Bound states of a network with nine attractive vertices and four leads

The wires are AB, AC, BE, DG, EF, EH, FL, HK, JK, JL of length 1; BK, CD, EG, HI, HJ of length 2. Half-infinite leads start at E, H (two of them) and L. A continuous ψ has the energy ∫ψ′² + Σαψ(vertex)², with α = −3/2 at F and K; α = −1 at B, D and G; α = −1/2 at A, C, E and H; α = 0 at I, J and L. Count the levels λ = −κ² below the continuum, and bound them.

Bounds on λ and κ are rounded outwards (lower ones down, upper ones up), and for the supersolution κ coth κℓ is rounded down and κ/sinh κℓ up. Percentages and factors come from the printed bounds, and are rounded up.

For given vertex values, named after the vertices, the least energy is approached with ψ linear on the wires and nearly constant on the leads:

3A²/2 + 3B²/2 + C² + D²/2 + 3E² + F²/2 + G²/2 + 5H²/2 + I²/2 + 5J²/2 + K² + 2L² − 2AB − 2AC − 2BE − BK − CD − 2DG − 2EF − EG − 2EH − 2FL − HI − HJ − 2HK − 2JK − 2JL
= (1/2)(I − H)² + (3/2)(A − 2B/3 − 2C/3)² + (1/3)(C − 2B − 3D/2)² − (1/4)(D + 4B + 4G)² + (1/2)(F − 2E − 2L)² + (9/2)(G + 8B/9 − E/9)² − (1/18)(B + 10E + 9K)² + (13/2)(E − 2H/13 + 10K/13 − 4L/13)² + (24/13)(H − 13J/48 − K/8 − L/6)² + (227/96)(J − 102K/227 − 104L/227)² + (521/454)(K + 460L/521)² − (1072/521)L².

With three negative squares, there are exactly three negative levels.

Cutting every wire at its midpoint lowers all levels, and forcing ψ = 0 at a vertex's neighbours raises the lowest. Either way, each attractive vertex is left at the centre of a star, whose κ solves one equation.

vertex | cut star | pinned star
A | κ[2 tanh(κ/2)] = 1/2, κ ≤ 0.723 | unbound: Σ1/ℓ = 2 ≥ 1/2
B | κ[2 tanh(κ/2) + tanh(κ)] = 1, κ ≤ 0.745 | unbound: Σ1/ℓ = 5/2 ≥ 1
C | κ[tanh(κ/2) + tanh(κ)] = 1/2, κ ≤ 0.602 | unbound: Σ1/ℓ = 3/2 ≥ 1/2
D, G | κ[tanh(κ/2) + tanh(κ)] = 1, κ ≤ 0.888 | unbound: Σ1/ℓ = 3/2 ≥ 1
E | κ[1 + 3 tanh(κ/2) + tanh(κ)] = 1/2, κ ≤ 0.292 | unbound: Σ1/ℓ = 7/2 ≥ 1/2
F | κ[2 tanh(κ/2)] = 3/2, κ ≤ 1.307 | unbound: Σ1/ℓ = 2 ≥ 3/2
H | κ[2 + 2 tanh(κ/2) + 2 tanh(κ)] = 1/2, κ ≤ 0.195 | unbound: Σ1/ℓ = 3 ≥ 1/2
K | κ[2 tanh(κ/2) + tanh(κ)] = 3/2, κ ≤ 0.935 | unbound: Σ1/ℓ = 5/2 ≥ 3/2

So λ₁ ≥ −1.71. No pinned star binds, though the network does.

For given vertex values, the least energy plus κ²∫ψ² is a quadratic form. Its matrix Q has the diagonal α + κ×(leads) + Σκ coth κℓ and the off-diagonals −κ/sinh κℓ. At κ = 0.77, (κ coth κℓ, κ/sinh κℓ) is (1.190, 0.908) for ℓ = 1; (0.844, 0.347) for ℓ = 2. Rounded down and applied to (17, 13, 22, 50, 11, 19, 48, 4, 2, 5, 8, 7), Q gives

A: 1.880×17 − 0.908×(13 + 22) = 0.18
B: 2.224×13 − 0.908×(17 + 11) − 0.347×8 = 0.712
C: 1.534×22 − 0.908×17 − 0.347×50 = 0.962
D: 1.034×50 − 0.347×22 − 0.908×48 = 0.482
E: 4.684×11 − 0.908×(13 + 19 + 4) − 0.347×48 = 2.18
F: 0.880×19 − 0.908×(11 + 7) = 0.376
G: 1.034×48 − 0.908×50 − 0.347×11 = 0.415
H: 5.108×4 − 0.908×(11 + 8) − 0.347×(2 + 5) = 0.751
I: 0.844×2 − 0.347×4 = 0.3
J: 3.224×5 − 0.347×4 − 0.908×(8 + 7) = 1.112
K: 1.724×8 − 0.347×13 − 0.908×(4 + 5) = 1.109
L: 3.150×7 − 0.908×(19 + 5) = 0.258

Such a positive vector with no negative row (a supersolution) makes Q positive semidefinite, so λ₁ ≥ −0.5929. In general Q has one negative pivot for each level below −κ². Take the pivots from A to L.

At κ = 0.759 they are 1.87, 1.76, 0.966, 0.894, 4.12, 0.669, 0.035, 4.35, 0.808, 3.18, 0.858, 0.234, and at 0.758 the negative one is L's −0.034, so −0.5761 ≤ λ₁ ≤ −0.5745.
At κ = 0.579 they are 1.72, 1.40, 0.601, 0.544, 3.17, 0.436, −1.18, 3.96, 0.665, 2.88, 0.599, 0.0059, and at 0.578 the negative ones are G's −1.2 and L's −0.010, so −0.3353 ≤ λ₂ ≤ −0.3340.
At κ = 0.228 they are 1.53, 0.928, −0.031, 8.09, 3.29, 0.235, −0.041, 10.3, 0.511, 2.54, 4.68, 0.010, and at 0.227 the negative ones are C's −0.032, G's −0.045 and L's −0.0018, so −0.05199 ≤ λ₃ ≤ −0.05152.

Against those upper bounds, κ² of the deepest cut stars overstates the binding energies by at most a factor of 3.0, a factor of 2.7 and a factor of 16, and the supersolution, with κ set just above the numerical ground state's, overstates the first by at most 3.3%.